Ground-state bootstrap of a triangle of double wells

On the whole of ℝ³, with ħ = 1, H = ½(p_x² + p_y² + p_z²) + V and
  V = −0.5(x² + y² + z²) + (x⁴ + y⁴ + z⁴) − (xy + xz + yz).
Bound the ground energy E₀ on both sides.

Bounds, including derived ones, are rounded outwards (lower ones down, upper ones up). Widths, growth factors and percentages come from the printed numbers, and keep two significant digits.

Expanded, V = x⁴ + y⁴ + z⁴ − 0.5x² − xy − xz − 0.5y² − yz − 0.5z². The ground state is invariant under (x, y, z) → (−x, −y, −z), (y, z) → (z, y) and (x, y) → (y, x). The partial derivatives of V are
  V_x = 4x³ − x − y − z
  V_y = 4y³ − x − y − z
  V_z = 4z³ − x − y − z
Stationarity, ⟨[H, O]⟩ = 0, gives
  O = xp_x: ⟨p_x²⟩ = 4⟨x⁴⟩ − ⟨x²⟩ − ⟨xy⟩ − ⟨xz⟩
So E₀ = ⟨ε⟩, with ε = 3x⁴ + 3y⁴ + 3z⁴ − x² − 2xy − 2xz − y² − 2yz − z².

Every state has ⟨O†O⟩ ≥ 0, and the ground state also has ⟨O†[H, O]⟩ ≥ 0, as O cannot lower its energy. For O = ∂_x + W, with a polynomial W, these are ⟨P⟩ ≥ 0 and ⟨N⟩ ≥ 0, where
  P = xV_x + W² − W_x, N = ½V_xx − 2WV_x + 0.5|∇W|², and likewise in the other variables.

From below:
  O = ∂_x + 1.3x − 0.5y − 0.5z: P₁ = 4x⁴ + 0.69x² − 2.3xy − 2.3xz + 0.25y² + 0.5yz + 0.25z² − 1.3
  O = ∂_y − 0.5x + 1.3y − 0.5z: P₂ = 4y⁴ + 0.25x² − 2.3xy + 0.5xz + 0.69y² − 2.3yz + 0.25z² − 1.3
  O = ∂_z − 0.5x − 0.5y + 1.3z: P₃ = 4z⁴ + 0.25x² + 0.5xy − 2.3xz + 0.25y² − 2.3yz + 0.69z² − 1.3
  ε − 0.5P₁ − 0.5P₂ − 0.5P₃ = x⁴ + y⁴ + z⁴ − 1.595x² + 0.05xy + 0.05xz − 1.595y² + 0.05yz − 1.595z² + 1.95
This equals −0.06 + vᵀGv, where the positive pivots of G's Gaussian elimination show that it is a sum of squares:
  v = (z², yz, y², xz, xy, x², 1), G = [1, 0, −0.01, 0, −0.015, −0.01, −0.7975; 0, 0.02, 0, 0.015, 0.015, −0.015, 0.025; −0.01, 0, 1, −0.015, 0, −0.01, −0.7975; 0, 0.015, −0.015, 0.02, 0.015, 0, 0.025; −0.015, 0.015, 0, 0.015, 0.02, 0, 0.025; −0.01, −0.015, −0.01, 0, 0, 1, −0.7975; −0.7975, 0.025, −0.7975, 0.025, 0.025, −0.7975, 2.01], pivots ≈ 1.0, 0.020, 1.0, 0.0085, 0.0069, 0.97, 0.053
Hence E₀ ≥ −0.06.

From above:
  O = ∂_x + 2.6x − 0.2y − 0.2z: N₄ = −20.8x⁴ + 1.6x³y + 1.6x³z + 11.2x² + 4.8xy + 4.8xz − 0.4y² − 0.8yz − 0.4z² + 2.92
  O = ∂_y − 0.2x + 2.6y − 0.2z: N₅ = 1.6xy³ − 20.8y⁴ + 1.6y³z − 0.4x² + 4.8xy − 0.8xz + 11.2y² + 4.8yz − 0.4z² + 2.92
  O = ∂_z − 0.2x − 0.2y + 2.6z: N₆ = 1.6xz³ + 1.6yz³ − 20.8z⁴ − 0.4x² − 0.8xy + 4.8xz − 0.4y² + 4.8yz + 11.2z² + 2.92
  −ε − 0.18N₄ − 0.18N₅ − 0.18N₆ = 0.744x⁴ − 0.288x³y − 0.288x³z − 0.288xy³ − 0.288xz³ + 0.744y⁴ − 0.288y³z − 0.288yz³ + 0.744z⁴ − 0.872x² + 0.416xy + 0.416xz − 0.872y² + 0.416yz − 0.872z² − 1.5768
This equals −2.54 + vᵀGv:
  v = (z², yz, y², xz, xy, x², 1), G = [0.744, −0.144, −0.06, −0.144, −0.024, −0.06, −0.436; −0.144, 0.12, −0.144, 0.024, 0.024, −0.024, 0.208; −0.06, −0.144, 0.744, −0.024, −0.144, −0.06, −0.436; −0.144, 0.024, −0.024, 0.12, 0.024, −0.144, 0.208; −0.024, 0.024, −0.144, 0.024, 0.12, −0.144, 0.208; −0.06, −0.024, −0.06, −0.144, −0.144, 0.744, −0.436; −0.436, 0.208, −0.436, 0.208, 0.208, −0.436, 0.9632], pivots ≈ 0.74, 0.092, 0.48, 0.088, 0.087, 0.12, 0.024
Hence E₀ ≤ 2.54.

Give weight 1 to x, y and z and weight 2 to each momentum. Both conditions, for all O up to a total weight, and stationarity, for products of two such O, form a semidefinite program in the moments. Its least and greatest ⟨H⟩ bound E₀, and its duals are checked exactly. The width between the bounds is relative to the zero-point energy, E₀ − min V ≈ 3.08.

constraints | free moments | lower | upper | width | seconds
⟨V⟩ with position moments only | 6 | −1.6876 | none | — | 0.02
weight 2, without ⟨O†[H, O]⟩ ≥ 0 | 6 | 0.11 | none | — | 0.03
weight 2 (13 operators) | 6 | 0.11 | 2.42 | 0.75 | 0.05
weight 3 (32 operators) | 15 | 1.371 | 1.64 | 0.087 | 0.1
weight 4 (71 operators) | 29 | 1.39533 | 1.414 | 0.0061 | 0.5
weight 5 (140 operators) | 54 | 1.3956207 | 1.395694 | 2.4×10⁻⁵ | 4
weight 6 (259 operators) | 92 | 1.39562311 | 1.39562358 | 1.5×10⁻⁷ | 31

Trial states give E₀ ≤ 1.55 (Hartree product) and E₀ ≤ 1.39562317 (24 oscillator states a variable). The bootstrap's upper bound passes the first at weight 4.

With constraints left out at weight 5, each bound's distance from the opposite end of the best interval, [1.39562311, 1.39562317], grows by the factor in brackets:

restriction | lower | upper
no O above weight 2 mixes variables | 1.3930 (×1100) | 1.416 (×290)
no O above weight 2 mixes three variables | 1.3956178 (×2.2) | 1.39576 (×1.9)
⟨O†O⟩ only without momenta | 1.3942 (×580) | 1.4042 (×120)
⟨O†[H, O]⟩ ≥ 0 only to weight 4, stationarity kept | 1.39533 (×120) | 1.414 (×260)
⟨O†O⟩ only to weight 4 | 1.395595 (×11) | 1.3994 (×53)

The same constraints bound other means. The further columns are uncertified.

mean of | certified at weight 5 | a loose optimum at weight 2, without ⟨O†[H, O]⟩ ≥ 0 | Hartree product state
x² | [0.38227, 0.38231] | 0.77 | 0.33
xy | [0.12395, 0.12400] | 0.49 | 0 within 10⁻⁴
x⁴ | [0.36513, 0.36518] | 0.59 | 0.28
p_x² | [0.83034, 0.83041] | 0.63 | 0.80

The variance of x is at least 0.382, so the dipole sum rule makes its polarizability at least 4 × 0.382² ≥ 0.583. A Gaussian with variances 0.31, 0.31 and 0.31 gives E₀ ≤ 1.610, above the best upper bound by 7.0% of the zero-point energy. The harmonic approximation min V + ½Σω, with min V ≈ −1.688 and ω ≈ 2.45, 3.00, 3.00, gives 2.537, which is provably too high.